34 particles with the inverse-cube repulsion 1/r³ in a periodic 2D cell

34 identical classical particles lie in a periodic cell of area 34, which is a 60° rhombus. They and their images interact by v(r) = 1/r³. Enclose e₀, the least value of the energy per particle e.

Bounds, including those on the frustration, are rounded outwards (lower ones down, upper ones up). Gaps come from the printed bounds.

The edges are 6.266, 6.266, and the wave exp(2πik·x) with indices (n₁ n₂) has k² = q/29.445, where q = n₁² + n₂² − n₁n₂. Take Ewald's split v = s + w with s = ∫ exp(−τr²) τ^(1/2) dτ/Γ(3/2) over τ > π, and let a hat denote the Fourier transform. Then e = b + ½ Σ s(r) + ½ Σ m ŵ(k). The first sum is over a particle's partners and images, averaged over particles, and the second over k ≠ 0, with m = |Σ exp(2πik·x)|²/1156. The constant is b = [ŵ(0) − w(0)]/2 = 4.18879. Both sums are nonnegative, so e₀ ≥ 4.188.

A Bravais lattice fits if its reciprocal basis has integer indices with determinant ±34. The best found are:
basis | q | first three r (partners) | ½ Σ s | ½ Σ m ŵ | e, at most
(4 6) (3 −4) | 28, 37 | 0.975 (2), 1.121 (2), 1.151 (2) | 0.18210 | 0.11613 | 4.4871
(6 2) (1 6) | 28, 31 | 0.975 (2), 1.026 (2), 1.391 (2) | 0.20468 | 0.12844 | 4.5220
(1 5) (7 1) | 21, 43 | 0.845 (2), 1.208 (2), 1.329 (2) | 0.376 | 0.209 | 4.774
(3 5) (5 −3) | 19, 49 | 0.803 (2), 1.29 (2), 1.329 (2) | 0.5054 | 0.2669 | 4.962
The best of 304 numerical descents is lower by 0.0043. A particle's nearest partners average 0.35 at 0.98, 2.12 at 1.00–1.03, 0.18 at 1.05, 1.76 at 1.07–1.11, 0.18 at 1.13 and 0.53 at 1.15–1.16, and its verified energy gives e₀ ≤ 4.4828.

Following Delsarte and Yudin, move a function g(x) = Σ g_k cos(2πk·x)/34 from the first sum to the second. Both stay nonnegative if g lies below s summed over images and g_k ≥ −ŵ(k), and the bound rises by [g₀ − g(0)]/2. Linear programs find g, and Taylor bounds on boxes prove the inequality. Gaps are relative to the 0.294 between b and the upper bound. Unused waves have g_k = 0, so their ½ Σ m ŵ is dropped, which is listed for the best trial on the same scale. The relaxed (dual) optimum can give an unused wave an impossible m ≤ −0.002, and the first with k² < 5.5 is named.
q up to | waves | lower bound | gap | dropped | violated | seconds
9 | 36 | 4.227 | 87% | 39% | m(4 2) = −0.23 | 0.2
19 | 72 | 4.309 | 59% | 38% | m(5 4) = −0.25 | 0.2
31 | 120 | 4.359 | 42% | 13% | m(7 6) = −0.091 | 0.3
64 | 240 | 4.4485 | 12% | under 0.1% | m(9 7) = −0.087 | 0.3
97 | 360 | 4.4509 | 11% | under 0.1% | m(10 10) = −0.0079 | 0.5
148 | 546 | 4.4512 | 11% | under 0.1% | m(14 9) = −0.035 | 0.7
So 4.4512 ≤ e₀ ≤ 4.4828.

Some waves of the best certificate, with m averaged over those related by symmetry (uncertified; 0 means zero within the solvers' tolerance):
indices | number | q | k | ŵ | ŵ + g_k | m, relaxed | m, trial
(1 1) | 6 | 1 | 0.184 | 6.61 | 7.23 | 0 | 5×10⁻⁵
(2 1) | 6 | 3 | 0.319 | 3.79 | 4.21 | 0 | 8×10⁻⁵
(2 2) | 6 | 4 | 0.369 | 3.03 | 3.38 | 0 | 1×10⁻⁵
(3 3) | 6 | 9 | 0.553 | 1.19 | 1.27 | 0 | 8×10⁻⁵
(4 2) | 6 | 12 | 0.638 | 0.732 | 0.718 | 0 | 3×10⁻⁵
(4 3) | 12 | 13 | 0.664 | 0.626 | 0.590 | 0 | 0.0003
(4 4) | 6 | 16 | 0.737 | 0.398 | 0.327 | 0 | 0.00090
(5 3) | 12 | 19 | 0.803 | 0.258 | 0.166 | 0 | 0.0003
(5 4) | 12 | 21 | 0.845 | 0.194 | 0.105 | 0 | 0.0036
(5 5) | 6 | 25 | 0.921 | 0.112 | 0.029 | 0 | 0.023
(6 3) | 6 | 27 | 0.958 | 0.0856 | 0.0098 | 0 | 0.0043
(6 4) | 12 | 28 | 0.975 | 0.0749 | 0.0044 | 0 | 0.023
(6 5) | 12 | 31 | 1.026 | 0.0504 | 0 | 0.18 | 0.17
(6 6) | 6 | 36 | 1.106 | 0.0264 | 0 | 0.55 | 0.40
(7 4) | 12 | 37 | 1.121 | 0.0232 | 0 | 0.054 | 0.0077
(7 5) | 12 | 39 | 1.151 | 0.0180 | 0.0023 | 0 | 0.028
(7 6) | 12 | 43 | 1.208 | 0.0109 | 0.0062 | 0 | 0.036
(8 4) | 6 | 48 | 1.277 | 0.00583 | 0.012 | 0 | 0.0025
(7 7) | 6 | 49 | 1.290 | 0.00515 | 0.013 | 0 | 0.012
(8 5) | 12 | 49 | 1.290 | 0.00515 | 0.015 | 0 | 0.0045
Over all waves, and from unrounded values, the trial's ½ Σ (ŵ + g_k) m is 51% of the gap, with 7% from (5 4), and its pairs' s − g is the rest.

The infinite triangular crystal has e = 4.4464. This cell provably frustrates it, by between 0.0048 and 0.037 per particle.